Two-electron density-matrix bounds for triplet TaF, (10e, 9o)

The bond length is set to 1.82 Å. H is the Coulomb Hamiltonian of 10 electrons in the 9 natural orbitals of a ³A₂ CASSCF/def2-SVP (core potential on Ta) solution, with 6 inner orbitals (4 a₁, 1 b₁, 1 b₂) kept full. This finite model is defined by its integrals in double precision, and its lower bounds say nothing about the continuum.

Orbitals (C2v labels; main atomic weights; outer means beyond the valence shells):
1 (a₁): F 2sσ
2 (a₁): σ; F 2p 84%, Ta 5d 12%
3 (b₁), 4 (b₂): F 2pπ
5 (a₁), 6 (a₂): Ta 5dδ
7 (b₁), 8 (b₂): partly outer F pπ
9 (a₁): partly outer F pσ

The determinant Φ with occupations |222211000⟩ and unpaired spins up lies at −155.6942 hartree. E is H's lowest triplet eigenvalue, in millihartree (mEh) from there, and −E will be called the correlation energy. How closely does each positivity condition bound E, and what does it forbid?

Energy bounds are rounded outwards (lower ones down, upper ones up). The gaps and percentages that follow come from the printed numbers, and are rounded down where marked ≥.

⟨H⟩ is linear in the one- and two-electron density matrices (the moments), so its minimum under conditions that every state obeys is a lower bound, here certified in interval arithmetic. The minimizing moments are called the optimum. With annihilators a, occupations n = a†a and their total N, ⟨B†B⟩ ≥ 0 for any linear combination B of monomials aa (D), a†a† (Q) or a†a (G). For aaa (T1) or a†aa (T2), the three-electron terms cancel in ⟨B†B + BB†⟩ ≥ 0. With S_z = S = 1, the sum rules are ⟨X(N↑ − 6)⟩ = ⟨X(N↓ − 4)⟩ = ⟨XS₊⟩ = 0 for X = 1 or a†a. They fix 15 ↑↑, 24 ↑↓ and 6 ↓↓ electron pairs, and 3, 15 and 10 hole pairs. The 1,279 distinct moments fill blocks of these sizes.
operators | A₁ | A₂ | B₁ | B₂
D, Q, ΔS_z = 0 | 25 | 16 | 20 | 20
D, Q, ΔS_z = ±1 | 8 | 8 | 10 | 10
G, ΔS_z = 0 | 50 | 32 | 40 | 40
G, ΔS_z = ±1 | 25 | 16 | 20 | 20
T1, ΔS_z = ±1/2 | 80 | 80 | 82 | 82
T1, ΔS_z = ±3/2 | 16 | 24 | 22 | 22
T2, ΔS_z = ±1/2 | 276 | 249 | 264 | 264
T2, ΔS_z = ±3/2 | 80 | 80 | 82 | 82

H couples Φ by V = 278 mEh to a function with occupations |221111110⟩ that lies Δ = 2601 above it, so those two alone reach about Δ/2 − √(V² + Δ²/4) = −29. Full CI (1,904 ³A₂ functions) gives a state Ψ with the leading weights |222211000⟩ 0.968, |221111110⟩ 0.0064, |211211101⟩ 0.0062, |212111011⟩ 0.0062, |202211002⟩ 0.0038, |220211200⟩ 0.0037 and occupations 1.999, 1.979, 1.979, 1.979, 1.000, 1.000, 0.022, 0.022, 0.022. Ψ proves E ≤ −105.156 and is numerically exact, so a lower bound's gap to that is its own slack. Among cheaper upper bounds, CISD (146 functions) gives −100.7, CISDT (624 functions) gives −101.6 and CISDTQ (1,335 functions) gives −105.031, with excitations counted by orbital occupations.

In the ladder, Pauli caps each spin orbital at one electron. An eigenvalue is the least value of a condition's mean square over B with coefficients of norm 1, and the last column has those below −10⁻⁵ of the next two conditions, at each optimum.
conditions | E ≥ | gap | gap over −E | seconds | eigenvalues
D | −8055 | 7949.844 | 7560% | 0.8 | Q −3.1, G −14
D+Pauli | −6336 | 6230.844 | 5925% | 0.7 | Q −1.0, G −5.8
DQ | −696 | 590.844 | 562% | 0.7 | G −1.1, T1 −0.28
DG | −116.95 | 11.794 | 11% | 1.3 | Q −0.019, T1 −0.019
DQG | −107.59 | 2.434 | 2.3% | 1.4 | T1 −0.00042, T2 −0.00071
DQG+T1 | −107.077 | 1.921 | 1.8% | 2.7 | T2 −0.00037
DQG+T2 | −105.407 | 0.251 | 0.24% | 19 | –
DQG+T1+T2 | −105.407 | 0.251 | 0.24% | 21 | –

D alone lets orbital 1 [F 2sσ] hold 4.76 electrons, and Pauli closes 22% of the D gap.

The D+Pauli optimum violates Q, for example on orbitals 5, 6 [Ta 5dδ]. For B = a†₅↑a†₆↑, B†B = (1−n₅↑)(1−n₆↑) = 1 − n₅↑ − n₆↑ + n₅↑n₆↑ has the rounded mean 0.000 in Ψ, but −1.000 in that optimum. In all, Q closes 91% of the D+Pauli gap. Imposing this inequality alone gives E ≥ −5690, or 11% of the gain from Q. All of Q on these 2 orbitals gives E ≥ −5545, or 14% of that gain.

The DQ optimum violates G, for example on orbitals 8 [partly outer F pπ] and 9 [partly outer F pσ]. For B = a†₉↑a₈↓, B†B = n₈↓(1−n₉↑) = n₈↓ − n₈↓n₉↑ has the mean 0.008 in Ψ, but −0.085 in that optimum. In all, G closes 99.6% of the DQ gap. Imposing this inequality alone gives E ≥ −694, or 0.3% of the gain from G. All of G on these 2 orbitals gives E ≥ −693, or 0.5% of that gain.

The DG optimum violates Q, for example on orbitals 3 [F 2pπ] and 7 [partly outer F pπ]. Take B₁ = a†₇↑a†₇↓ and B₂ = a†₃↑a†₃↓.
rounded mean of | Ψ | DG
B₁†B₁ = (1−n₇↑)(1−n₇↓) = 1 − n₇↑ − n₇↓ + n₇↑n₇↓ | 0.9827 | 0.9826
B₂†B₂ = (1−n₃↑)(1−n₃↓) = 1 − n₃↑ − n₃↓ + n₃↑n₃↓ | 0.0041 | 0.0028
B₁†B₂ = a₇↓a₇↑a†₃↑a†₃↓ = a†₃↑a†₃↓a₇↓a₇↑ | −0.0619 | −0.0723
In the last column the cross term's size exceeds the Cauchy–Schwarz limit √(0.9826×0.0028) = 0.0525. For B = B₁ + 10B₂, ⟨B†B⟩ = 0.9826 + 100×0.0028 − 20×0.0723 = −0.1834, against 0.1547 in Ψ. In all, Q closes 79% of the DG gap. Imposing this 2×2 block alone gives E ≥ −116.78, or 1.8% of the gain from Q. All of Q on these 2 orbitals gives E ≥ −116.77, or 1.9% of that gain.

The DQG optimum violates T1, for example on orbitals 1 [F 2sσ], 2 [σ] and 9 [partly outer F pσ]. Take B₁ = a₉↓a₂↓a₁↑ and B₂ = a₉↓a₂↓a₂↑ (braces are anticommutators).
rounded mean of | Ψ | DQG
{B₁†, B₁} = n₁↑n₂↓n₉↓ + (1−n₁↑)(1−n₂↓)(1−n₉↓) = 1 − n₁↑ − n₂↓ − n₉↓ + n₁↑n₂↓ + n₁↑n₉↓ + n₂↓n₉↓ | 0.00039 | 0.00020
{B₂†, B₂} = n₂↑n₂↓n₉↓ + (1−n₂↑)(1−n₂↓)(1−n₉↓) | 0.00034 | 0.00003
{B₁†, B₂} = [n₂↓n₉↓ − (1−n₂↓)(1−n₉↓)]a†₁↑a₂↑ = −(1 − n₂↓ − n₉↓)a†₁↑a₂↑ | −0.00008 | −0.00026
In the last column the cross term's size exceeds the Cauchy–Schwarz limit √(0.00020×0.00003) = 0.00008. For B = B₁ + B₂, ⟨B†B + BB†⟩ = 0.00020 + 0.00003 − 2×0.00026 = −0.00029, against 0.00057 in Ψ. In all, T1 closes 21% of the DQG gap. Imposing this 2×2 block alone gains next to nothing. All of T1 on these 3 orbitals gives E ≥ −107.55, or 7.8% of the gain from T1.

The DQG optimum violates T2, for example on orbitals 1 [F 2sσ] and 9 [partly outer F pσ]. For B = a†₁↑a₉↑a₁↓, {B†, B} = (1−n₁↑)n₁↓n₉↑ + n₁↑(1−n₁↓)(1−n₉↑) = n₁↑ − n₁↑n₁↓ − n₁↑n₉↑ + n₁↓n₉↑ has the mean 0.00005 in Ψ, but −0.00009 in that optimum. In all, T2 closes 90% of the DQG gap. Imposing this inequality alone gains next to nothing. All of T2 on these 2 orbitals gains next to nothing.

The DQG+T1 optimum violates T2, for example on orbitals 1 [F 2sσ] and 7 [partly outer F pπ]. For B = a†₁↑a₇↓a₁↓, {B†, B} = (1−n₁↑)n₁↓n₇↓ + n₁↑(1−n₁↓)(1−n₇↓) = n₁↑ − n₁↑n₁↓ − n₁↑n₇↓ + n₁↓n₇↓ has the mean 0.00003 in Ψ, but −0.00004 in that optimum. In all, T2 closes 87% of the DQG+T1 gap. Imposing this inequality alone gives E ≥ −107.075, or 0.1% of the gain from T2. All of T2 on these 2 orbitals gives E ≥ −107.055, or 1.3% of that gain.

The optima's moments, here and above, are uncertified. In this selection, n with no arrow counts both spins, and S is an orbital's spin.
rounded mean of | Ψ | DQG+T1+T2 | DQG+T1 | DQG | DQ
n₁ | 1.999 | 1.999 | 1.999 | 1.999 | 1.934
n₂ | 1.979 | 1.979 | 1.978 | 1.978 | 1.693
n₃, n₄ | 1.979 | 1.978 | 1.978 | 1.977 | 1.656
n₅, n₆ | 1.000 | 1.000 | 1.000 | 1.000 | 1.018
n₇, n₈ | 0.022 | 0.022 | 0.022 | 0.023 | 0.344
n₉ | 0.022 | 0.022 | 0.022 | 0.022 | 0.338
a†₉↑a†₉↓a₂↓a₂↑ | −0.062 | −0.062 | −0.064 | −0.064 | −0.240
a†₇↑a†₇↓a₃↓a₃↑ | −0.062 | −0.062 | −0.063 | −0.064 | −0.204
a†₇↑a†₇↓a₁↓a₁↑ | −0.009 | −0.009 | −0.012 | −0.013 | −0.012
S₅·S₆ | 0.250 | 0.250 | 0.250 | 0.250 | 0.130
S₃·S₇ | −0.009 | −0.009 | −0.010 | −0.009 | 0.037

So −105.407 ≤ E ≤ −105.156. CISD provably holds at least 100.7/107.59 ≥ 93.5% of the correlation energy by DQG, and 100.7/105.407 ≥ 95.5% by DQG+T1+T2.